Raising a lower bound a few operators at a time: two C–H σ bonds and one empty orbital of [CH₂=CH···H···AlH₂]⁺ with H1 1.20 Å from C2 and 1.95 Å from Al, with one electron added

The reacting complex [CH₂=CH···H···AlH₂]⁺, with H1 1.20 Å from C2 and 1.95 Å from Al, in a straight line. Bond lengths in Å: C2–H4 1.08. We keep 4 electrons in 5 atom-centred combinations of RHF/6-31G* orbitals, and freeze the other 26. They are 1 = s(H1), 2 = sp(C2→H1), 3 = sp(C2→H4), 4 = s(H4), 5 = p(Al).

Let a_p and b_p remove an up and a down electron from orbital p, and E_pq = a_p†a_q + b_p†b_q. Then H = Σ h_pq E_pq + ½ Σ (pq|rs) (E_pq E_rs − δ_qr E_ps) is defined by these rounded integrals, with h_pq = h_qp and (pq|rs) = (qp|rs) = (rs|pq). Any others are set to zero. That can drop small repulsion integrals, apart from their mean field, which we add to h. With that and the rounding, this H is only a model of the active space. Energies are in millihartree.
h11 = −1753, h22 = −2000, h33 = −2083, h44 = −1600, h55 = −972, h12 = −369, h13 = −51, h14 = −39, h15 = 247, h23 = −159, h24 = 4, h25 = −16, h34 = −433, h35 = −3, h45 = 12
(11|11) = 856, (11|22) = 480, (11|33) = 363, (11|44) = 248, (11|55) = 306, (22|22) = 788, (22|33) = 646, (22|44) = 371, (22|55) = 204, (33|33) = 827, (33|44) = 509, (33|55) = 178, (44|44) = 823, (44|55) = 149, (55|55) = 338
(12|12) = 13, (13|13) = 5, (15|15) = 11, (23|23) = 63, (24|24) = 8, (34|34) = 14
(11|12) = 7, (11|13) = −22, (11|14) = −3, (11|15) = −9, (11|23) = 28, (11|24) = 16, (11|25) = −3, (11|34) = −6, (11|35) = 4, (11|45) = 2, (22|12) = −4, (22|13) = 6, (22|14) = −2, (22|15) = −5, (22|23) = 26, (22|24) = 25, (22|34) = −21, (22|35) = −2, (33|12) = −26, (33|13) = 20, (33|14) = −2, (33|15) = −8, (33|23) = 15, (33|24) = 3, (33|34) = 4, (33|35) = −7, (44|12) = −12, (44|13) = 13, (44|15) = −8, (44|23) = 4, (44|24) = −29, (44|34) = 22, (44|35) = −5, (44|45) = 2, (55|12) = 2, (55|13) = −8, (55|15) = −11, (55|23) = 8, (55|24) = 5, (55|25) = −2, (55|35) = 3, (55|45) = 4
(12|13) = −2, (12|23) = 7, (13|23) = −7, (23|24) = −5, (23|34) = 3, (24|34) = −4

Here we add one electron, and keep the same orbitals and geometry.

E₀ is the lowest energy of this finite-basis H for N↑ = 3 up and N↓ = 2 down electrons. Write u_p = a_p†a_p and d_p = b_p†b_p for the occupations. ⟨H⟩ is linear in the moments, the expectation values of normal-ordered products, which make up the reduced density matrices (RDMs). As H is real, we can take the state to be real, so that a product and its adjoint have the same moment. Minimizing ⟨H⟩ over all values of the moments that meet a chosen set of necessary conditions is a semidefinite program, and gives a lower bound (the variational 2-RDM method, or bootstrap).

The N-representability conditions that we impose are:
- Sum rules: ⟨(N↑ − 3)X⟩ = ⟨(N↓ − 2)X⟩ = 0, where X is 1, a_p†a_q or b_p†b_q.
- Box bounds: a product of occupations has a moment between 0 and 1, and any other moment is within ±0.5.
- ⟨A†A⟩ ≥ 0 for each single operator A that is a product of one or two creators or annihilators.
- The square O†O has ⟨O†O⟩ ≥ 0 for every real combination O of the operators in a chosen basis, so that their moment matrix ⟨A†B⟩ is positive semidefinite. It has a block for each way of changing N↑ and N↓: a†a (with b†b and 1), a†b, b†a, aa, ba, bb, a†a†, a†b†, b†b†, a, b, a† and b†. Complete blocks give the P (pair), Q (hole pair) and G (particle–hole) conditions.

This H is small enough to diagonalize, so we do that first. To make a trial state, we take the main kets of the exact lowest state, and optimize and round their amplitudes. This trial state, which we don't normalize, gives an upper bound. In its kets, pq creates the singlet pair a_p†b_q† + a_q†b_p†, pp creates a_p†b_p†, and a lone p creates a_p†.
ψ = 50|12 34 5⟩ + 47|22 34 5⟩ + 46|12 33 5⟩ + 43|11 33 5⟩ + 43|11 34 5⟩ + 41|22 33 5⟩ + 37|12 44 5⟩ + 37|22 44 5⟩ + 30|11 44 5⟩ + 24|11 34 2⟩ + 21|11 33 2⟩ + 21|33 55 2⟩ + 21|34 55 2⟩ + 19|11 44 2⟩ − 19|22 34 1⟩ − 17|22 44 1⟩ + 17|33 55 1⟩ − 16|22 33 1⟩ + 16|34 55 1⟩ + 15|44 55 2⟩ − 13|15 34 2⟩ − 12|15 33 2⟩ − 10|15 44 2⟩ + 10|44 55 1⟩ − 7|11 33 4⟩ + 5|11 44 3⟩ − 5|14 33 5⟩ − 4|12 33 4⟩ + 4|12 44 3⟩ − 4|24 33 5⟩ − 3|11 23 5⟩ + 3|13 44 5⟩ + 3|15 33 4⟩ − 3|22 33 4⟩ + 3|22 44 3⟩ − 3|33 55 4⟩ − 2|11 24 5⟩ + 2|13 22 5⟩ + 2|14 23 5⟩ − 2|15 44 3⟩ + 2|23 44 5⟩ + 2|25 33 4⟩ − 2|25 44 3⟩ + |24 33 1⟩
Its energy is U ≈ −6465.899, and its correlation energy, counted from the determinant of its most occupied natural orbitals, is 33. The orbitals hold 0.99, 1.03, 1.09, 0.92 and 0.98 electrons, each rounded separately. By the gap we mean U minus the lower bound, and by a gain or loss a rise or fall of the lower bound. We also solve with complete blocks beforehand, and use that bound and E₀ to judge our progress and decide when to stop.

We start with these operators in the basis:
Complete blocks: ba, a†a†, b†b†
The bound is then −7165.

At each step we look for single operators or small groups that would rule out the current minimizer, and shortlist them, mainly by cheap estimates that use ψ. We try each candidate by solving again, and keep the one that raises the bound most per operator. Those that we show or work through are picked afterwards: the winner, and a sample that favours large gains and violations. Choices are made before rounding, and ties or very near ties are broken arbitrarily. Gains, losses and computed bounds follow from the rounded gaps, so a very small gain or loss shows as zero. Moments, matrix entries, weights and other diagnostics are each rounded from unrounded values, so they can disagree in the last digits, or show as zero when small. Numbers are computed in floating point unless they are called proved. Proved bounds are rounded outwards, and the windows between them come from the printed numbers, as do percentages. By the minimizer we mean the optimal moments, taken near their analytic centre if they aren't unique.

The dual solution is a certificate: it writes ⟨H⟩ as the bound plus nonnegative terms, such as weighted squares. A term's slack is its value in ψ, so the slacks add up to the gap and show where the bound, or ψ, falls short. In a tight certificate, an operator's square can therefore have a large weight only if the operator nearly annihilates ψ. A certificate's split into squares isn't unique, so squares that we quote in different places can come from different splits.

Step 1. The gap is 699. We try 12 candidates, and show 9.
Terms with most slack, taking at most one from each block: the square of b4a4 + 0.59 b3a3 + 0.32 b4a3 + 0.27 b3a4 + … with weight 220 has 238.
(a) The minimizer has ⟨u4b3†b4⟩ = 0.00 (0.22 in ψ; coefficient 44 in ⟨H⟩, counting every term with this moment) and ⟨d4a3†a4⟩ = 0.00 (0.22 in ψ; coefficient 44 in ⟨H⟩). For A = a4†b4†, B = a3†b4† and C = a4†b3†,
⟨A†A⟩ = 1 − ⟨u4⟩ − ⟨d4⟩ + ⟨u4d4⟩ = 0.00
⟨A†B⟩ = −⟨a3†a4⟩ + ⟨d4a3†a4⟩ = −0.49, ⟨B†B⟩ = 1 − ⟨u3⟩ − ⟨d4⟩ + ⟨u3d4⟩ = 0.02
⟨A†C⟩ = −⟨b3†b4⟩ + ⟨u4b3†b4⟩ = −0.48, ⟨B†C⟩ = ⟨a3†b4†b3a4⟩ = 0.00, ⟨C†C⟩ = 1 − ⟨u4⟩ − ⟨d3⟩ + ⟨u4d3⟩ = 0.01
So O = A + 0.7B + 0.7C has ⟨O†O⟩ = −1.3, against 0.06 in ψ.
Adding a3†b4†, a4†b3† and a4†b4† gains 316.
(b) The minimizer has ⟨d3a3†a4⟩ = 0.00 (0.27 in ψ; coefficient 8 in ⟨H⟩) and ⟨u4b3†b4⟩ = 0.00 (0.22 in ψ; coefficient 44 in ⟨H⟩). For A = a4†b3†, B = a3†b3† and C = a4†b4†,
⟨A†A⟩ = 1 − ⟨u4⟩ − ⟨d3⟩ + ⟨u4d3⟩ = 0.01
⟨A†B⟩ = −⟨a3†a4⟩ + ⟨d3a3†a4⟩ = −0.49, ⟨B†B⟩ = 1 − ⟨u3⟩ − ⟨d3⟩ + ⟨u3d3⟩ = 0.02
⟨A†C⟩ = −⟨b3†b4⟩ + ⟨u4b3†b4⟩ = −0.48, ⟨B†C⟩ = ⟨a3†b3†b4a4⟩ = 0.00, ⟨C†C⟩ = 1 − ⟨u4⟩ − ⟨d4⟩ + ⟨u4d4⟩ = 0.00
So O = A + 0.7B + 0.7C has ⟨O†O⟩ = −1.3, against 0.01 in ψ.
Adding a3†b3†, a4†b3† and a4†b4† gains 298.
(c) The minimizer has ⟨d4a3†a4⟩ = 0.00 (0.22 in ψ; coefficient 44 in ⟨H⟩), ⟨u3d4⟩ = 0.02 (0.29 in ψ), ⟨u4d4⟩ = 0.00 (0.17 in ψ), ⟨u3⟩ = 0.51, ⟨u4⟩ = 0.51, ⟨d4⟩ = 0.49 and ⟨a3†a4⟩ = 0.49. For O = a3†b4† + a4†b4†,
⟨O†O⟩ = [1 − ⟨u3⟩ − ⟨d4⟩ + ⟨u3d4⟩] + [1 − ⟨u4⟩ − ⟨d4⟩ + ⟨u4d4⟩] + 2[⟨d4a3†a4⟩ − ⟨a3†a4⟩] = 0.02 + 0.00 − 0.98 = −0.96, against less than 0.01 in ψ.
Adding a3†b4† and a4†b4† gains 242.
Gains from other candidates: a3†b1 and a4†b1 → 175; a3†b1, a4†b1 and a4†b2 → 213; b3†a1 and b4†a1 → 148; a3†b3† and a3†b4† → 163; a3†b3† and a4†b3† → 195; a4†b3† and a4†b4† → 226.
We keep a3†b4† and a4†b4†. The operator a3†b4† + 0.9 a4†b4† puts an electron into the bonding combination of sp(C2→H4) and s(H4), φ3 + 0.9φ4 (where φ_p is orbital p), which already holds 0.99 up electrons. So its square averages to only 0.0084 in ψ, against 0.29 for a3†b4† alone. The new certificate has a3†b4† in the square of a4†b4† + 0.77 a3†b4†, with weight 408, and its cross terms with a3†b4† supply −627 of the coefficient −866 of ⟨a3†a4⟩ in ⟨H⟩.

Step 2. The gap is 457. We try 29 candidates.
Terms with most slack: the square of b3a3 + 0.84 b1a1 + 0.82 b3a4 + 0.61 b2a2 + … with weight 82 has 96; the square of a3†b3† with weight 222 has 36.
The off-diagonal moments that lower the minimizer's energy most, relative to ψ, are ⟨a1†a5⟩ = −0.33 (−0.22 in ψ; coefficient 494 in ⟨H⟩), ⟨b1†b5⟩ = −0.26 (−0.19 in ψ; coefficient 494 in ⟨H⟩) and ⟨a2†b3†b2a3⟩ = −0.23 (0.00 in ψ; coefficient 126 in ⟨H⟩).
As a check, we then solve for each operator not yet in block a†b†, with these gains: a1†b1† → 1; a1†b2† → 0; a1†b3† → 0; a1†b4† → 1; a1†b5† → 0; a2†b1† → 1; a2†b2† → 3; a2†b3† → 4; a2†b4† → 10; a2†b5† → 1; a3†b1† → 0; a3†b2† → 0; a3†b3† → 32; a3†b5† → 0; a4†b1† → 1; a4†b2† → 1; a4†b3† → 74; a4†b5† → 1; a5†b1† → 0; a5†b2† → 0; a5†b3† → 7; a5†b4† → 11; a5†b5† → 0.
The best of these is also the best of our candidates. We keep a4†b3†, which puts a pair into sp(C2→H4) and s(H4). The operator a4†b3† + 0.9 a4†b4† puts an electron into the bonding combination of sp(C2→H4) and s(H4), φ3 + 0.9φ4, which already holds 0.99 down electrons. So its square averages to only 0.0087 in ψ, against 0.29 for a4†b3† alone. The new certificate has a4†b3† in the square of a4†b4† + 0.52 a4†b3† + 0.49 a3†b4†, with weight 385, and its cross terms with a4†b3† supply −399 of the coefficient −866 of ⟨b3†b4⟩ in ⟨H⟩.

In tables, O combines the new operators, and perhaps some already in the basis, so that its square has a negative average at the minimizer.

Step 3. The gap is 383. We try 27 candidates, and show 10.
Slack in each block or other part of the certificate, leaving out any that rounds to zero: box bounds 5, single operators 123, ba 227, a†a† 12, a†b† 1, b†b† 15.
The minimizer has ⟨a2†b4†b3a4⟩ = 0.12 (−0.03 in ψ; coefficient −8 in ⟨H⟩) and ⟨d4a2†a4⟩ = 0.10 (−0.02 in ψ; coefficient −58 in ⟨H⟩). For A = a2†b4†, B = a4†b4† and C = a4†b3†,
⟨A†A⟩ = 1 − ⟨u2⟩ − ⟨d4⟩ + ⟨u2d4⟩ = 0.16
⟨A†B⟩ = −⟨a2†a4⟩ + ⟨d4a2†a4⟩ = 0.21, ⟨B†B⟩ = 1 − ⟨u4⟩ − ⟨d4⟩ + ⟨u4d4⟩ = 0.24
⟨A†C⟩ = ⟨a2†b4†b3a4⟩ = 0.12, ⟨B†C⟩ = −⟨b3†b4⟩ + ⟨u4b3†b4⟩ = −0.22, ⟨C†C⟩ = 1 − ⟨u4⟩ − ⟨d3⟩ + ⟨u4d3⟩ = 0.20
So O = A − B − 0.9C has ⟨O†O⟩ = −0.47, against 0.21 in ψ.
Adding a2†b4† gains 6.
Other candidates:
add | O | ⟨O†O⟩ | in ψ | gain
a1†b3, a5†b3 | a1†b3 − a5†b3 | −0.94 | 0.10 | 37
b3†a1, b4†a1 | b3†a1 + 0.8 b4†a1 | −0.57 | 0.009 | 28
a1†b1† | a1†b1† + 0.7 a4†b3† + 0.7 a4†b4† | −0.028 | 0.22 | 0
a2†b1† | a4†b3† + 0.9 a2†b1† + 0.9 a4†b4† | −0.62 | 0.19 | 4
a2†b1†, a3†b3† | a3†b3† + 0.9 a4†b3† + 0.5 a2†b1† | −0.73 | 0.062 | 79
a3†b1† | a4†b4† + 0.9 a3†b4† − 0.4 a3†b1† | −0.054 | 0.035 | 1
a3†b3† | a3†b3† + 0.7 a4†b3† | −0.37 | 0.002 | 70
a4†b5† | a4†b3† + 0.9 a4†b4† + 0.6 a4†b5† | −0.17 | 0.19 | 3
a5†b4† | a5†b4† − 0.9 a4†b4† − 0.8 a4†b3† | −0.44 | 0.050 | 9
We keep a3†b3†, which puts a pair into sp(C2→H4). The operator a3†b3† + 0.9 a4†b3† puts an electron into the bonding combination of sp(C2→H4) and s(H4), φ3 + 0.9φ4, which already holds 0.99 up electrons. So its square averages to only 0.0069 in ψ, against 0.16 for a3†b3† alone. The new certificate has a3†b3† in the square of a3†b3† + 0.6 a4†b3† + 0.16 a3†b4† + 0.07 a4†b4†, with weight 262, and its cross terms with a3†b3† supply −317 of the coefficient −866 of ⟨a3†a4⟩ in ⟨H⟩.

Step 4. The gap is 313. We try 28 candidates, and show 11.
Terms with most slack: the square of b1a1 + 0.42 b2a2 + 0.34 b3a2 + 0.3 b3a3 + … with weight 170 has 79; the square of a1†b1† with weight 115 has 25.
(a) The minimizer has ⟨u3⟩ = 0.59 (0.55 in ψ) and ⟨u3b3†b4⟩ = 0.23 (0.27 in ψ; coefficient 8 in ⟨H⟩). For A = a3†b3†, B = a3†b4† and C = a1†b2†,
⟨A†A⟩ = 1 − ⟨u3⟩ − ⟨d3⟩ + ⟨u3d3⟩ = 0.129
⟨A†B⟩ = −⟨b3†b4⟩ + ⟨u3b3†b4⟩ = −0.186, ⟨B†B⟩ = 1 − ⟨u3⟩ − ⟨d4⟩ + ⟨u3d4⟩ = 0.27
⟨A†C⟩ = ⟨a1†b2†b3a3⟩ = 0.058, ⟨B†C⟩ = ⟨a1†b2†b4a3⟩ = 0.06, ⟨C†C⟩ = 1 − ⟨u1⟩ − ⟨d2⟩ + ⟨u1d2⟩ = 0.18
So O = A + 0.7B − 0.5C has ⟨O†O⟩ = −0.054, against 0.091 in ψ.
Adding a1†b2† gains 0.
(b) The minimizer has ⟨a3†b3†b1a5⟩ = −0.22 (0.00 in ψ; coefficient 0 in ⟨H⟩) and ⟨a4†b3†b1a5⟩ = −0.26 (0.00 in ψ; coefficient 0 in ⟨H⟩). For A = a3†b3†, B = a5†b1† and C = a4†b3†,
⟨A†A⟩ = 1 − ⟨u3⟩ − ⟨d3⟩ + ⟨u3d3⟩ = 0.13
⟨A†B⟩ = ⟨a3†b3†b1a5⟩ = −0.22, ⟨B†B⟩ = 1 − ⟨u5⟩ − ⟨d1⟩ + ⟨u5d1⟩ = 0.17
⟨A†C⟩ = −⟨a3†a4⟩ + ⟨d3a3†a4⟩ = −0.18, ⟨B†C⟩ = ⟨a4†b3†b1a5⟩ = −0.26, ⟨C†C⟩ = 1 − ⟨u4⟩ − ⟨d3⟩ + ⟨u4d3⟩ = 0.25
So O = A + B + 0.8C has ⟨O†O⟩ = −0.68, against 0.047 in ψ.
Adding a5†b1† gains 5.
(c) The minimizer has ⟨u2d3⟩ = 0.12 (0.33 in ψ), ⟨a2†a4⟩ = −0.17 (−0.05 in ψ; coefficient 8 in ⟨H⟩), ⟨d3a2†a4⟩ = 0.04 (−0.03 in ψ; coefficient 6 in ⟨H⟩), ⟨u2⟩ = 0.63, ⟨u4⟩ = 0.53, ⟨d3⟩ = 0.48 and ⟨u4d3⟩ = 0.27. For O = a2†b3† − 0.6 a4†b3†,
⟨O†O⟩ = [1 − ⟨u2⟩ − ⟨d3⟩ + ⟨u2d3⟩] + 0.36[1 − ⟨u4⟩ − ⟨d3⟩ + ⟨u4d3⟩] − 1.2[⟨d3a2†a4⟩ − ⟨a2†a4⟩] = 0.010 + 0.094 − 0.252 = −0.148, against 0.24 in ψ.
Adding a2†b3† gains 29.
Gains from other candidates: a2†b1, a4†b2 and a5†b1 → 42; a1†b4† → 1; a2†b1† → 9; a2†b2† → 15; a2†b3† and a5†b3† → 51; a2†b4† → 16; a2†b4† and a5†b4† → 49; a3†b2† → 4.
We keep a2†b3†, which puts a pair into sp(C2→H1) and sp(C2→H4).

Step 5. The gap is 284.3. We try 27 candidates, and show 9.
Slack by part: box bounds 6, single operators 47, ba 189, a†a† 13, a†b† 16, b†b† 13.
(a) The minimizer has ⟨d3a2†a5⟩ = −0.10 (0.09 in ψ; coefficient 0 in ⟨H⟩) and ⟨d3a4†a5⟩ = 0.18 (−0.02 in ψ; coefficient 0 in ⟨H⟩). For A = a2†b3†, B = a5†b3† and C = a4†b3†,
⟨A†A⟩ = 1 − ⟨u2⟩ − ⟨d3⟩ + ⟨u2d3⟩ = 0.07
⟨A†B⟩ = −⟨a2†a5⟩ + ⟨d3a2†a5⟩ = −0.32, ⟨B†B⟩ = 1 − ⟨u5⟩ − ⟨d3⟩ + ⟨u5d3⟩ = 0.21
⟨A†C⟩ = −⟨a2†a4⟩ + ⟨d3a2†a4⟩ = 0.08, ⟨B†C⟩ = −⟨a4†a5⟩ + ⟨d3a4†a5⟩ = 0.25, ⟨C†C⟩ = 1 − ⟨u4⟩ − ⟨d3⟩ + ⟨u4d3⟩ = 0.31
So O = A + 0.9B − 0.5C has ⟨O†O⟩ = −0.56, against 0.090 in ψ.
Adding a5†b3† gains 22.8.
(b) The minimizer has ⟨a4†b3†b4a5⟩ = 0.17 (−0.02 in ψ; coefficient 0 in ⟨H⟩) and ⟨u5d4⟩ = 0.21 (0.41 in ψ). For A = a5†b4†, B = a4†b4† and C = a4†b3†,
⟨A†A⟩ = 1 − ⟨u5⟩ − ⟨d4⟩ + ⟨u5d4⟩ = 0.02
⟨A†B⟩ = −⟨a4†a5⟩ + ⟨d4a4†a5⟩ = 0.19, ⟨B†B⟩ = 1 − ⟨u4⟩ − ⟨d4⟩ + ⟨u4d4⟩ = 0.24
⟨A†C⟩ = ⟨a4†b3†b4a5⟩ = 0.17, ⟨B†C⟩ = −⟨b3†b4⟩ + ⟨u4b3†b4⟩ = −0.24, ⟨C†C⟩ = 1 − ⟨u4⟩ − ⟨d3⟩ + ⟨u4d3⟩ = 0.31
So O = A − 0.7B − 0.6C has ⟨O†O⟩ = −0.42, against 0.049 in ψ.
Adding a5†b4† gains 15.0.
(c) The minimizer has ⟨u2b2†b3⟩ = −0.082 (0.00 in ψ; coefficient 52 in ⟨H⟩), ⟨u2d3⟩ = 0.182 (0.33 in ψ), ⟨b2†b3⟩ = 0.063 (0.01 in ψ; coefficient −318 in ⟨H⟩), ⟨u2⟩ = 0.637, ⟨d2⟩ = 0.42, ⟨d3⟩ = 0.472 and ⟨u2d2⟩ = 0.17. For O = a2†b3† + 0.9 a2†b2†,
⟨O†O⟩ = [1 − ⟨u2⟩ − ⟨d3⟩ + ⟨u2d3⟩] + 0.81[1 − ⟨u2⟩ − ⟨d2⟩ + ⟨u2d2⟩] + 1.8[⟨u2b2†b3⟩ − ⟨b2†b3⟩] = 0.073 + 0.092 − 0.261 = −0.096, against 0.30 in ψ.
Adding a2†b2† gains 13.2.
Gains from other candidates: a2†b1, a4†b1 and a5†b1 → 32.6; a1†b2† and a2†b2† → 30.3; a2†b1† → 6.0; a4†b1† → 4.0; a4†b5† → 3.0; a5†b1† → 1.0.
We keep a5†b3†, which puts a pair into sp(C2→H4) and p(Al). The operator a5†b3† + 0.5 a2†b3† puts an electron into the combination of orbitals φ5 + 0.5φ2, which already holds 0.99 up electrons. So its square averages to only 0.0055 in ψ, against 0.046 for a5†b3† alone. The new certificate has a5†b3† in the square of a2†b3† − 0.85 a4†b4† − 0.62 a4†b3† + 0.51 a5†b3† + …, with weight 73.

Step 6. The gap is 261.5. We try 27 candidates, and show 14.
(a) The minimizer has ⟨d1a1†a2⟩ = 0.03 (0.22 in ψ; coefficient 14 in ⟨H⟩) and ⟨u1d1⟩ = 0.02 (0.20 in ψ). For A = a1†b1†, B = a2†b1† and C = a2†b2†,
⟨A†A⟩ = 1 − ⟨u1⟩ − ⟨d1⟩ + ⟨u1d1⟩ = 0
⟨A†B⟩ = −⟨a1†a2⟩ + ⟨d1a1†a2⟩ = −0.35, ⟨B†B⟩ = 1 − ⟨u2⟩ − ⟨d1⟩ + ⟨u2d1⟩ = 0.30
⟨A†C⟩ = ⟨a1†b1†b2a2⟩ = 0.04, ⟨B†C⟩ = −⟨b1†b2⟩ + ⟨u2b1†b2⟩ = −0.17, ⟨C†C⟩ = 1 − ⟨u2⟩ − ⟨d2⟩ + ⟨u2d2⟩ = 0.08
So O = A + 0.7B + 0.3C has ⟨O†O⟩ = −0.38, against 0.064 in ψ.
Adding a1†b1†, a2†b1† and a2†b2† gains 55.0, and separately they gain 5.0, 8.6 and 12.8.
(b) The minimizer has ⟨a2†b3†b2a3⟩ = −0.10 (0.00 in ψ; coefficient 126 in ⟨H⟩) and ⟨u2d3⟩ = 0.21 (0.33 in ψ). For A = a3†b2†, B = a2†b3†, C = a3†b3† and D = a5†b3†,
⟨A†A⟩ = 1 − ⟨u3⟩ − ⟨d2⟩ + ⟨u3d2⟩ = 0.09
⟨A†B⟩ = ⟨a2†b3†b2a3⟩ = −0.099, ⟨B†B⟩ = 1 − ⟨u2⟩ − ⟨d3⟩ + ⟨u2d3⟩ = 0.12
⟨A†C⟩ = −⟨b2†b3⟩ + ⟨u3b2†b3⟩ = −0.08, ⟨B†C⟩ = −⟨a2†a3⟩ + ⟨d3a2†a3⟩ = −0.06, ⟨C†C⟩ = 1 − ⟨u3⟩ − ⟨d3⟩ + ⟨u3d3⟩ = 0.16
⟨A†D⟩ = ⟨a3†b2†b3a5⟩ = −0.07, ⟨B†D⟩ = −⟨a2†a5⟩ + ⟨d3a2†a5⟩ = −0.11, ⟨C†D⟩ = −⟨a3†a5⟩ + ⟨d3a3†a5⟩ = −0.03, ⟨D†D⟩ = 1 − ⟨u5⟩ − ⟨d3⟩ + ⟨u5d3⟩ = 0.24
So O = A + 0.9B + 0.6C + 0.6D has ⟨O†O⟩ = −0.23, against 0.35 in ψ.
Adding a3†b2† gains 11.7.
Gains from other candidates: a1†b2 and a5†b2 → 12.2; b1†a5, b2†a5 and b3†a5 → 10.6; b3b2 and b4b2 → 9.0; a1†b1† → 5.0; a1†b1†, a1†b2† and a1†b3† → 44.9; a1†b2†, a1†b3† and a2†b2† → 46.9; a2†b1† → 8.6; a2†b2† → 12.8; a4†b5† → 1.1; a5†b2† → 7.9; a5†b4† → 3.6; a5†b5† → 1.6.
We keep a1†b1†, a2†b1† and a2†b2†. The operator a2†b1† + 0.8 a1†b1† puts an electron into the bonding combination of sp(C2→H1) and s(H1), φ2 + 0.8φ1, which already holds 0.99 up electrons. So its square averages to only 0.015 in ψ, against 0.22 for a2†b1† alone. The new certificate has a2†b1† in the square of a1†b1† + 0.53 a2†b1† + 0.08 a4†b3† + 0.07 a3†b3† + …, with weight 194, and its cross terms with a2†b1† supply −208 of the coefficient −738 of ⟨a1†a2⟩ in ⟨H⟩.

Step 7. The gap is 206.5. We try 22 candidates, and show 10.
Slack by part: box bounds 7, single operators 41, ba 112, a†a† 9, a†b† 25, b†b† 13.
Terms with most slack: the square of b2a3 + 0.73 b2a2 + 0.63 b3a2 − 0.25 b4a4 + … with weight 67 has 38; the square of a1†b1† + 0.7 a2†b3† + 0.55 a3†b3† − 0.51 a4†b4† + … with weight 96 has 14.
Off the diagonal, the energy is lowered most by ⟨b1†b5⟩ = −0.29 (−0.19 in ψ; coefficient 494 in ⟨H⟩), ⟨a1†a5⟩ = −0.29 (−0.22 in ψ; coefficient 494 in ⟨H⟩), ⟨a2†a3⟩ = 0.09 (0.03 in ψ; coefficient −318 in ⟨H⟩) and ⟨a2†b3†b2a3⟩ = −0.15 (0.00 in ψ; coefficient 126 in ⟨H⟩).
add | O | ⟨O†O⟩ | in ψ | gain
a1†b1, a2†b1 | a2†b1 + 0.4 a1†b1 | −0.085 | 0.032 | 11.4
a1†b2† | a2†b2† + 0.7 a1†b2† + 0.6 a2†b3† | −0.31 | 0.060 | 15.2
a1†b4† | a2†b3† − 0.8 a4†b3† − 0.7 a4†b4† − 0.6 a1†b4† | −0.11 | 0.021 | 3.5
a3†b1† | a3†b3† + 0.8 a3†b1† + 0.7 a3†b4† | −0.39 | 0.14 | 17.5
a3†b2† | a3†b2† + 0.9 a2†b3† + 0.8 a3†b3† | −0.27 | 0.47 | 17.3
a4†b2† | a1†b1† + a2†b3† + 0.8 a4†b2† + 0.7 a2†b1† | −0.23 | 0.37 | 7.1
a4†b5† | a3†b3† + 0.7 a2†b3† + 0.6 a3†b4† − 0.5 a4†b5† | −0.075 | 0.21 | 2.9
a5†b1† | a1†b1† − a5†b1† | −0.37 | 0.069 | 27.8
a5†b1†, a5†b2†, a5†b5† | a5†b5† − 0.9 a5†b1† + 0.7 a5†b3† − 0.5 a5†b2† | −0.82 | 0.053 | 42.7
a5†b5† | a5†b5† + 0.4 a5†b3† | −0.053 | 0.088 | 2.1
We keep a5†b1†, which puts a pair into s(H1) and p(Al).

Step 8. The gap is 178.7. We try 22 candidates, and show 10.
(a) The minimizer has ⟨u2d1⟩ = 0.46 (0.36 in ψ), ⟨d1⟩ = 0.46 (0.52 in ψ), ⟨u2b1†b2⟩ = 0.23 (0.27 in ψ; coefficient −8 in ⟨H⟩), ⟨d2⟩ = 0.39, ⟨u2d2⟩ = 0.13 and ⟨b1†b2⟩ = 0.38. For O = a2†b1 − 0.5 a2†b2,
⟨O†O⟩ = [⟨d1⟩ − ⟨u2d1⟩] + 0.25[⟨d2⟩ − ⟨u2d2⟩] − [⟨b1†b2⟩ − ⟨u2b1†b2⟩] = 0.000 + 0.065 − 0.150 = −0.085, against 0.031 in ψ.
Adding a2†b1 and a2†b2 gains 9.3.
(b) The minimizer has ⟨a2†b3†b1a3⟩ = −0.22 (0.00 in ψ; coefficient −14 in ⟨H⟩) and ⟨a3†b1†b3a5⟩ = −0.20 (0.00 in ψ; coefficient 0 in ⟨H⟩). For A = a2†b3†, B = a3†b1† and C = a5†b3†,
⟨A†A⟩ = 1 − ⟨u2⟩ − ⟨d3⟩ + ⟨u2d3⟩ = 0.07
⟨A†B⟩ = ⟨a2†b3†b1a3⟩ = −0.22, ⟨B†B⟩ = 1 − ⟨u3⟩ − ⟨d1⟩ + ⟨u3d1⟩ = 0.22
⟨A†C⟩ = −⟨a2†a5⟩ + ⟨d3a2†a5⟩ = −0.02, ⟨B†C⟩ = ⟨a3†b1†b3a5⟩ = −0.20, ⟨C†C⟩ = 1 − ⟨u5⟩ − ⟨d3⟩ + ⟨u5d3⟩ = 0.20
So O = A + 0.9B + 0.6C has ⟨O†O⟩ = −0.32, against 0.27 in ψ.
Adding a3†b1† gains 16.1.
(c) The minimizer has ⟨u2b3†b4⟩ = 0.224 (0.30 in ψ; coefficient −42 in ⟨H⟩), ⟨u2d3⟩ = 0.21 (0.33 in ψ), ⟨u2⟩ = 0.643, ⟨d3⟩ = 0.50, ⟨d4⟩ = 0.43, ⟨u2d4⟩ = 0.26 and ⟨b3†b4⟩ = 0.440. For O = a2†b3† + 0.8 a2†b4†,
⟨O†O⟩ = [1 − ⟨u2⟩ − ⟨d3⟩ + ⟨u2d3⟩] + 0.64[1 − ⟨u2⟩ − ⟨d4⟩ + ⟨u2d4⟩] + 1.6[⟨u2b3†b4⟩ − ⟨b3†b4⟩] = 0.067 + 0.120 − 0.346 = −0.159, against 0.007 in ψ.
Adding a2†b4† gains 23.3.
Gains from other candidates: b3b1 and b3b2 → 9.9; a1†b2† → 12.9; a1†b3† → 11.1; a1†b5† → 7.1; a2†b4†, a3†b1† and a3†b2† → 53.9; a2†b4†, a3†b2† and a4†b2† → 60.1; a2†b5† → 4.1.
We keep a2†b4†, which puts a pair into sp(C2→H1) and s(H4). To see why a2†b3† and a2†b4† go together, note that a2†b3†|12 34 5⟩ = −a2†b4†|12 33 5⟩. These kets have amplitudes 50 and 46 in ψ, so they cancel in a2†b3† + 1.1 a2†b4†. Its square averages to 0.019 in ψ, against 0.16 for a2†b3† alone. The new certificate has a2†b4† in the square of a2†b3† + 0.73 a2†b4† − 0.28 a4†b4† − 0.21 a4†b3† + …, with weight 182, and its cross terms with a2†b4† supply −266 of the coefficient −866 of ⟨b3†b4⟩ in ⟨H⟩.

Step 9. The gap is 155.4. We try 21 candidates, and show 7.
(a) The minimizer has ⟨a2†b3†b1a3⟩ = −0.26 (0.00 in ψ; coefficient −14 in ⟨H⟩) and ⟨a2†b4†b1a3⟩ = −0.28 (0.00 in ψ; coefficient 0 in ⟨H⟩). For A = a2†b3†, B = a3†b1†, C = a2†b4† and D = a3†b2†,
⟨A†A⟩ = 1 − ⟨u2⟩ − ⟨d3⟩ + ⟨u2d3⟩ = 0.12
⟨A†B⟩ = ⟨a2†b3†b1a3⟩ = −0.26, ⟨B†B⟩ = 1 − ⟨u3⟩ − ⟨d1⟩ + ⟨u3d1⟩ = 0.26
⟨A†C⟩ = −⟨b3†b4⟩ + ⟨u2b3†b4⟩ = −0.16, ⟨B†C⟩ = ⟨a2†b4†b1a3⟩ = −0.28, ⟨C†C⟩ = 1 − ⟨u2⟩ − ⟨d4⟩ + ⟨u2d4⟩ = 0.23
⟨A†D⟩ = ⟨a2†b3†b2a3⟩ = −0.19, ⟨B†D⟩ = −⟨b1†b2⟩ + ⟨u3b1†b2⟩ = −0.19, ⟨C†D⟩ = ⟨a2†b4†b2a3⟩ = −0.20, ⟨D†D⟩ = 1 − ⟨u3⟩ − ⟨d2⟩ + ⟨u3d2⟩ = 0.16
So O = A + B + 0.9C + 0.9D has ⟨O†O⟩ = −1.6, against 0.07 in ψ.
Adding a3†b1† and a3†b2† gains 30.6, and separately they gain 16.7 and 23.4.
(b) The minimizer has ⟨a2†b3†b1a3⟩ = −0.26 (0.00 in ψ; coefficient −14 in ⟨H⟩) and ⟨a2†b4†b1a3⟩ = −0.28 (0.00 in ψ; coefficient 0 in ⟨H⟩). For A = a2†b3†, B = a3†b1† and C = a2†b4†,
⟨A†A⟩ = 1 − ⟨u2⟩ − ⟨d3⟩ + ⟨u2d3⟩ = 0.12
⟨A†B⟩ = ⟨a2†b3†b1a3⟩ = −0.26, ⟨B†B⟩ = 1 − ⟨u3⟩ − ⟨d1⟩ + ⟨u3d1⟩ = 0.26
⟨A†C⟩ = −⟨b3†b4⟩ + ⟨u2b3†b4⟩ = −0.16, ⟨B†C⟩ = ⟨a2†b4†b1a3⟩ = −0.28, ⟨C†C⟩ = 1 − ⟨u2⟩ − ⟨d4⟩ + ⟨u2d4⟩ = 0.23
So O = A + B + 0.9C has ⟨O†O⟩ = −0.75, against 0.24 in ψ.
Adding a3†b1† gains 16.7.
Gains from other candidates: a2†b1, a3†b4 and a4†b4 → 11.9; a1†b2† → 16.6; a1†b4† → 8.8; a3†b2† → 23.4; a4†b2† → 21.5.
We keep a3†b2†, which puts a pair into sp(C2→H1) and sp(C2→H4).

Step 10. The gap is 132.0. We try 19 candidates, and show 11.
Slack by part: box bounds 5, single operators 19, ba 64, a†a† 9, a†b† 21, b†b† 14.
(a) The minimizer has ⟨d2d3⟩ = 0 (0.22 in ψ), ⟨d1d3⟩ = 0.36 and ⟨d3b1†b2⟩ = 0.26. For O = b3b2 − 0.5 b3b1,
⟨O†O⟩ = ⟨d2d3⟩ + 0.25⟨d1d3⟩ − ⟨d3b1†b2⟩ = 0.000 + 0.090 − 0.260 = −0.170, against 0.045 in ψ.
Adding b3b1 and b3b2 gains 9.8.
(b) The minimizer has ⟨d5⟩ = 0.23 (0.07 in ψ) and ⟨b1†b5⟩ = −0.28 (−0.19 in ψ; coefficient 494 in ⟨H⟩). For A = a5†b5† and B = a5†b1†,
⟨A†A⟩ = 1 − ⟨u5⟩ − ⟨d5⟩ + ⟨u5d5⟩ = 0
⟨A†B⟩ = −⟨b1†b5⟩ + ⟨u5b1†b5⟩ = 0.19, ⟨B†B⟩ = 1 − ⟨u5⟩ − ⟨d1⟩ + ⟨u5d1⟩ = 0.14
So O = A − 0.7B has ⟨O†O⟩ = −0.20, against 0.066 in ψ.
Adding a5†b5† gains 13.0.
(c) The minimizer has ⟨d2a1†a2⟩ = 0.07 (0.19 in ψ; coefficient −8 in ⟨H⟩), ⟨u2d2⟩ = 0.14 (0.21 in ψ), ⟨u1⟩ = 0.52, ⟨u2⟩ = 0.64, ⟨d2⟩ = 0.40, ⟨u1d2⟩ = 0.29 and ⟨a1†a2⟩ = 0.40. For O = a2†b2† + 0.7 a1†b2†,
⟨O†O⟩ = [1 − ⟨u2⟩ − ⟨d2⟩ + ⟨u2d2⟩] + 0.49[1 − ⟨u1⟩ − ⟨d2⟩ + ⟨u1d2⟩] + 1.4[⟨d2a1†a2⟩ − ⟨a1†a2⟩] = 0.100 + 0.181 − 0.462 = −0.181, against 0.005 in ψ.
Adding a1†b2† gains 16.5.
Gains from other candidates: a1†b2 and a5†b2 → 13.0; b3b2, b4b2 and b4b3 → 15.1; a1†b3† → 6.6; a2†b5† → 2.9; a3†b1† → 7.2; a3†b5† → 1.7; a4†b2† → 13.4; a5†b4† → 4.2.
We keep a1†b2†, which puts a pair into s(H1) and sp(C2→H1). Note that a2†b2†|11 34 5⟩ = −a1†b2†|12 34 5⟩. These kets have amplitudes 43 and 50 in ψ, so they cancel in a2†b2† + 0.86 a1†b2†. Its square averages to 0.014 in ψ, against 0.18 for a2†b2† alone. The new certificate has a1†b2† in the square of a2†b2† − 0.56 a1†b1† + 0.56 a1†b2† − 0.44 a4†b4† + …, with weight 101, and its cross terms with a1†b2† supply −112 of the coefficient −738 of ⟨a1†a2⟩ in ⟨H⟩.

Step 11. The gap is 115.5. We try 19 candidates, and show 9.
(a) The minimizer has ⟨u5d4⟩ = 0.299 (0.41 in ψ), ⟨a2†b3†b4a5⟩ = 0.134 (0.08 in ψ; coefficient 0 in ⟨H⟩), ⟨u2d3⟩ = 0.25 (0.33 in ψ), ⟨u2⟩ = 0.64, ⟨u5⟩ = 0.808, ⟨d3⟩ = 0.49 and ⟨d4⟩ = 0.437. For O = a5†b4† − 0.8 a2†b3†,
⟨O†O⟩ = [1 − ⟨u5⟩ − ⟨d4⟩ + ⟨u5d4⟩] + 0.64[1 − ⟨u2⟩ − ⟨d3⟩ + ⟨u2d3⟩] − 1.6⟨a2†b3†b4a5⟩ = 0.054 + 0.077 − 0.214 = −0.083, against 0.025 in ψ.
Adding a5†b4† gains 8.3.
(b) The minimizer has ⟨d2a3†a4⟩ = 0.10 (0.20 in ψ; coefficient −42 in ⟨H⟩) and ⟨u3d2⟩ = 0.10 (0.21 in ψ). For A = a3†b2†, B = a4†b2† and C = a5†b3†,
⟨A†A⟩ = 1 − ⟨u3⟩ − ⟨d2⟩ + ⟨u3d2⟩ = 0.15
⟨A†B⟩ = −⟨a3†a4⟩ + ⟨d2a3†a4⟩ = −0.35, ⟨B†B⟩ = 1 − ⟨u4⟩ − ⟨d2⟩ + ⟨u4d2⟩ = 0.33
⟨A†C⟩ = ⟨a3†b2†b3a5⟩ = −0.10, ⟨B†C⟩ = ⟨a4†b2†b3a5⟩ = −0.12, ⟨C†C⟩ = 1 − ⟨u5⟩ − ⟨d3⟩ + ⟨u5d3⟩ = 0.19
So O = A + 0.8B + 0.5C has ⟨O†O⟩ = −0.35, against 0.023 in ψ.
Adding a4†b2† gains 20.9.
(c) The minimizer has ⟨a3†b1†b3a5⟩ = −0.16 (0.00 in ψ; coefficient 0 in ⟨H⟩) and ⟨a3†b2†b3a5⟩ = −0.10 (0.00 in ψ; coefficient 0 in ⟨H⟩). For A = a3†b2†, B = a3†b1† and C = a5†b3†,
⟨A†A⟩ = 1 − ⟨u3⟩ − ⟨d2⟩ + ⟨u3d2⟩ = 0.15
⟨A†B⟩ = −⟨b1†b2⟩ + ⟨u3b1†b2⟩ = −0.23, ⟨B†B⟩ = 1 − ⟨u3⟩ − ⟨d1⟩ + ⟨u3d1⟩ = 0.27
⟨A†C⟩ = ⟨a3†b2†b3a5⟩ = −0.10, ⟨B†C⟩ = ⟨a3†b1†b3a5⟩ = −0.16, ⟨C†C⟩ = 1 − ⟨u5⟩ − ⟨d3⟩ + ⟨u5d3⟩ = 0.19
So O = A + 0.9B + 0.8C has ⟨O†O⟩ = −0.31, against 0.10 in ψ.
Adding a3†b1† gains 8.0.
Gains from other candidates: a3†b5 and a4†b5 → 13.3; b3b1 and b3b2 → 10.5; b3b1, b3b2 and b5b3 → 13.4; a4†b5† → 1.2; a5†b2† → 7.3; a5†b5† → 14.7.
We keep a4†b2†, which puts a pair into sp(C2→H1) and s(H4). Note that a3†b2†|12 34 5⟩ = −a4†b2†|12 33 5⟩. These kets have amplitudes 50 and 46 in ψ, so they cancel in a3†b2† + 1.1 a4†b2†. Its square averages to 0.026 in ψ, against 0.26 for a3†b2† alone. The new certificate has a4†b2† in the square of a3†b2† + 0.77 a4†b2† − 0.27 a4†b4† − 0.17 a1†b1† + …, with weight 162, and its cross terms with a4†b2† supply −251 of the coefficient −866 of ⟨a3†a4⟩ in ⟨H⟩.

Step 12. The gap is 94.6. We try 17 candidates, and show 10.
Slack by part: box bounds 3, single operators 9, ba 42, a†a† 10, a†b† 15, b†b† 16.
Terms with most slack: the square of b2a2 + 0.68 b1a1 − 0.63 b2a1 + 0.43 b5a2 + … with weight 84 has 10; the square of b2†b3† + 0.91 b1†b4† + 0.57 b1†b3† + 0.52 b2†b4† + … with weight 35 has 7; the square of a2†a3† − 0.62 a3†a5† + 0.51 a2†a4† + 0.49 a1†a4† + … with weight 82 has 6.
Off the diagonal, the energy is lowered most by ⟨b1†b5⟩ = −0.28 (−0.19 in ψ; coefficient 494 in ⟨H⟩), ⟨a1†a5⟩ = −0.26 (−0.22 in ψ; coefficient 494 in ⟨H⟩) and ⟨d1b2†b3⟩ = −0.12 (−0.01 in ψ; coefficient 60 in ⟨H⟩).
add | O | ⟨O†O⟩ | in ψ | gain
b3†b1, b3†b5 | b3†b5 + 0.9 b3†b1 | −0.26 | 0.071 | 5.9
a5†b1, a5†b5 | a5†b1 + 0.6 a5†b5 | −0.13 | 0.022 | 8.2
b3b1, b3b2 | b3b2 − 0.5 b3b1 | −0.17 | 0.045 | 11.4
b4b1, b5b4 | b5b4 − 0.8 b4b1 | −0.26 | 0.047 | 10.1
a3†b1† | a3†b3† + 0.9 a3†b1† + 0.8 a3†b2† + 0.7 a3†b4† | −0.10 | 0.051 | 4.7
a3†b5† | a3†b2† + a4†b2† − 0.9 a4†b4† − 0.7 a3†b4† + 0.4 a3†b5† | −0.080 | 0.074 | 3.2
a4†b1† | a1†b1† − 0.7 a5†b1† − 0.5 a4†b1† + 0.4 a1†b2† − 0.3 a4†b2† | −0.037 | 0.050 | 1.3
a5†b2† | a2†b2† + 0.7 a5†b2† + 0.5 a2†b1† | −0.12 | 0.016 | 5.5
a5†b4† | a5†b4† − 0.6 a2†b3† − 0.4 a4†b4† | −0.18 | 0.026 | 9.9
a5†b5† | a5†b5† − 0.6 a5†b1† | −0.13 | 0.065 | 8.7
We keep a5†b4†, which puts a pair into s(H4) and p(Al). Note that a5†b4†|11 33 2⟩ = a2†b3†|11 34 5⟩. These kets have amplitudes 21 and 43 in ψ, so they cancel in a5†b4† − 0.49 a2†b3†. Its square averages to 0.0094 in ψ, against 0.049 for a5†b4† alone. The new certificate has a5†b4† in the square of a5†b4† − 0.77 a2†b3† + 0.45 a5†b3† − 0.44 a4†b4† + …, with weight 33.

Step 13. The gap is 84.7. We try 16 candidates, and show 6.
add | O | ⟨O†O⟩ | in ψ | gain
b3†b1, b3†b5 | b3†b5 + 0.9 b3†b1 | −0.26 | 0.071 | 5.3
b3b1, b3b2 | b3b2 − 0.5 b3b1 | −0.16 | 0.045 | 10.9
a1†b5†, a5†b5† | a5†b5† − 0.5 a1†b5† − 0.5 a5†b1† | −0.32 | 0.026 | 19.1
a3†b1† | a3†b1† − a5†b4† + 0.8 a3†b2† − 0.7 a5†b3† | −0.18 | 0.069 | 2.8
a4†b1† | a4†b3† + 0.7 a3†b3† + 0.7 a4†b4† + 0.6 a4†b1† + 0.3 a4†b2† | −0.071 | 0.044 | 0.5
a5†b5† | a5†b5† − 0.7 a5†b1† | −0.18 | 0.066 | 10.4
We keep a5†b5†, which puts a pair into p(Al). The new certificate has a5†b5† in the square of a5†b5† − 0.63 a5†b1† + 0.53 a2†b2† − 0.28 a3†b4† + …, with weight 82, and its cross terms with a5†b5† supply 103 of the coefficient 494 of ⟨b1†b5⟩ in ⟨H⟩.

Steps 14 to 17, showing only what we keep:
step | gap | add | O | ⟨O†O⟩ | in ψ | gain
14 | 74.3 | a1†b5† | a5†b5† − 0.5 a1†b5† − 0.4 a5†b1† | −0.13 | 0.021 | 8.7
15 | 65.6 | a1†b3† | a1†b3† + 0.9 a2†b3† + 0.8 a5†b4† | −0.24 | 0.008 | 5.4
16 | 60.2 | b3b1, b3b2 | b3b2 − 0.6 b3b1 | −0.12 | 0.028 | 7.4
17 | 52.8 | a3†b1† | a3†b1† + 0.9 a3†b2† + 0.9 a5†b1† + 0.4 a2†b1† | −0.063 | 0.060 | 2.7

Step 18. The gap is 50.1. We try 19 candidates, and show 6.
Slack by part: ba 20, bb 2, a†a† 7, a†b† 12, b†b† 9.
Terms with most slack: the square of b2†b3† + 0.62 b1†b3† + 0.38 b3†b4† + 0.32 b1†b4† + … with weight 81 has 5; the square of b1a1 + 0.91 b2a2 − 0.74 b2a1 + 0.67 b4a4 + … with weight 111 has 5; the square of a2†a3† + 0.69 a2†a4† − 0.6 a4†a5† + 0.43 a1†a4† + … with weight 103 has 3.8.
Off the diagonal, the energy is lowered most by ⟨b1†b5⟩ = −0.215 (−0.191 in ψ; coefficient 494 in ⟨H⟩), ⟨a1†a5⟩ = −0.231 (−0.219 in ψ; coefficient 494 in ⟨H⟩) and ⟨d1b2†b3⟩ = −0.08 (−0.01 in ψ; coefficient 60 in ⟨H⟩).
Gains from some candidates: b4†b2 and b4†b5 → 0.8; b2b1 → 1.6; b4b1 → 0.8; b4b1, b5b2 and b5b4 → 2.3; b4b2 → 1.4; a5†b2† → 2.3.
A larger group can help where its members can't. So when progress is slow, we may also add many of a block's operators at once, and repeatedly drop those that the certificate needs least. Of the groups along the way that are small enough for one step (never over 14) and keep over 15% of the gain that the pruning starts with, we take the one that gains most per operator. Blocks that are hardly violated or lack fewer than four operators are left out. A dash means that the operators added gain too little to be worth pruning, or that pruning left no such group.
block | lowest eigenvalue if complete | missing operators | gain from all | group left by pruning | its gain | per operator
a†a | −0.22 | 51 | 45.2 | 1, a2†a1, u2, u3, a4†a3, d2, d3, b3†b4 | 18.8 | 2.4
a†b | −0.13 | 25 | 11.1 | a1†b2, a1†b3, a2†b1, a2†b2, a2†b4, a3†b2, a3†b3, a3†b4, a4†b2 | 5.7 | 0.63
b†a | −0.055 | 25 | 5.3 | – | – | –
bb | −0.14 | 8 | 7.5 | b2b1, b4b1, b4b2, b4b3, b5b4 | 6.2 | 1.2
a†b† | −0.13 | 6 | 4.5 | – | – | –
We keep the constant, a2†a1, u2, u3, a4†a3, d2, d3 and b3†b4.

Steps 19 to 31, showing only what we keep:
step | gap | add | O | ⟨O†O⟩ | in ψ | gain
19 | 31.3 | d1 | d3 − b3†b4 + 0.6 d1 + 0.5 d2 + 0.3 u3 − 0.7 | −0.026 | 0.034 | 3.0
20 | 28.27 | b2b1 | b2b1 + 0.7 b3b1 − 0.7 b3b2 | −0.14 | 0.007 | 1.59
21 | 26.68 | b3†b2 | b3†b4 − 0.8 d3 + 0.4 b3†b2 − 0.1 u3 | −0.016 | 0.033 | 1.73
22 | 24.95 | a5†b2† | a5†b2† − 0.7 a3†b2† − 0.7 a4†b2† − 0.4 a1†b2† | −0.072 | 0.0061 | 1.32
23 | 23.63 | b4†b3 | d3 − 0.8 a4†a3 + 0.7 b4†b3 − 0.6 u3 − 0.4 b3†b4 | −0.0082 | 0.0071 | 1.40
24 | 22.23 | a2†a5 | a2†a1 − 0.9 u2 + 0.4 a2†a5 + 0.3 d1 − 0.1 u3 − 0.1 d3 | −0.0057 | 0.017 | 1.56
25 | 20.67 | b1†b2 | d1 − 0.9 b1†b2 − 0.8 u2 + 0.7 a2†a1 + 0.4 a2†a5 | −0.015 | 0.011 | 2.59
26 | 18.08 | a3†a4 | b3†b4 − 0.8 a3†a4 − 0.8 d3 + 0.5 u3 + 0.1 d2 + 0.1 b3†b2 | −0.0042 | 0.0076 | 1.26
27 | 16.82 | u4 | a3†a4 + u4 − 0.7 u3 − 0.7 a4†a3 − 0.3 d3 − 0.1 d2 | −0.0039 | 0.0026 | 1.96
28 | 14.86 | a2†b5† | a2†b5† − a3†b2† − 0.9 a4†b2† + 0.8 a1†b5† | −0.046 | 0.030 | 0.83
29 | 14.03 | b2†b4 | d1 − 0.9 b1†b2 − 0.7 u2 + 0.6 a2†a1 + 0.3 a2†a5 + 0.2 b2†b4 | −0.0059 | 0.015 | 0.78
30 | 13.25 | d4 | d4 + 0.7 d3 − 0.27 b4†b3 − 0.15 b3†b2 − 0.07 u3 − 0.66 | −0.00085 | 0.0024 | 0.88
31 | 12.37 | b2†b1 | (no short one found with round coefficients and a sizeable violation) | – | – | 0.88

With 42 operators added, the bound is −6477.39 and the gap is 11.49. We stop here to keep the program small.

Gains from completing one block: a†a → 6.62; a†b → 4.11; b†a → 1.78; aa → 0.00; bb → 1.97; a†b† → 1.07.
Completing every block, which gives all of P, Q and G, would leave a gap of 2.352. Adding the T1 and T2 conditions as well, ⟨O†O + OO†⟩ ≥ 0 for every cubic O, would leave 1.360.

To see which of the first 18 choices still matter, we take each out of the final basis in turn:
operators | gain when added | loss if removed now
a3†b4†, a4†b4† | 242 | 7.52
a4†b3† | 74 | 2.47
a3†b3† | 70 | 6.83
a2†b3† | 29 | 14.35
a5†b3† | 22.8 | 2.28
a1†b1†, a2†b1†, a2†b2† | 55.0 | 42.0
a5†b1† | 27.8 | 5.79
a2†b4† | 23.3 | 2.27
a3†b2† | 23.4 | 11.28
a1†b2† | 16.5 | 3.92
a4†b2† | 20.9 | 2.31
a5†b4† | 9.9 | 1.74
a5†b5† | 10.4 | 7.35
a1†b5† | 8.7 | 8.02
a1†b3† | 5.4 | 2.90
b3b1, b3b2 | 7.4 | 1.38
a3†b1† | 2.7 | 0.92
1, a2†a1, u2, u3, a4†a3, d2, d3, b3†b4 | 18.8 | 33.1

A cheaper search takes the candidate with the highest score per operator at each step, without trying the others. Let −v be the lowest eigenvalue that the candidate's block would have at the minimizer, and s the average in ψ of that eigenvector's square. From the same start, each score picks up to 13 operators, and stops sooner if it finds no candidate that fits. These are its picks, and the gap after each:
By the violation v: a3†b1 and a4†b1 → 524; a2†b1 and a5†b1 → 473; a3†b4 → 465; a3†b2 and a4†b2 → 382; a2†b4 → 368; a1†b4 → 326; a5†b3 → 302; a3†b5 → 264.0; a4†b5 → 215.0; a1†b3 → 198.7.
By the relative violation v/(v + s): b5b1 and b5b2 → 699; b4b3 → 699; b2b1 → 697; b4b2 → 696; b5b3 → 695; b5b4 → 689; b4b1 → 685; b3b1 → 683; a3†b4† and a4†b4† → 438; a3†b3† → 404; a4†b3† → 289.0.
By their product v²/(v + s): a3†b1 and a4†b1 → 524; a2†b1 and a5†b1 → 473; a3†b2 and a4†b2 → 392; a3†b5 → 350; a4†b5 → 294.6; b3†a1 and b4†a1 → 240.2; a5†b3 → 227.6; a2†b3 → 213.6; a3†b4 → 203.0.
The search above left 115.5 after 13 operators.

The sum-of-squares certificate for the conditions that we chose, rounded to rational numbers and verified in exact arithmetic, proves E₀ ≥ −6477.40. These are some of its main squares:
weight | operator | slack
402 | d3 − 0.48 b3†b4 + 0.32 d2 − 0.73 + … | 0.5
310 | b1a1 − 0.73 b1a2 + 0.36 b2a2 + 0.25 b1a5 + … | 0.6
290 | a1†b1† + 0.47 a2†b1† + 0.32 a1†b2† − 0.26 a5†b1† + … | 0.3
281 | b3a4 − 0.49 b4a3 − 0.3 b3a3 − 0.3 b4a4 + … | 0.1
277 | d4 − 0.53 u3 + 0.53 u4 + 0.48 b3†b4 + … | 0.5
167 | b1†b2 − 0.86 d1 + 0.86 u2 − 0.65 a2†a1 + … | 0.8

With the trial state, we have proved −6477.40 ≤ E₀ ≤ −6465.89, a window of 11.51, or 35% of ψ's correlation energy. Our earlier diagonalization gave E₀ ≈ −6467.26, so the lower bound is off by 10.14 and the upper by 1.37.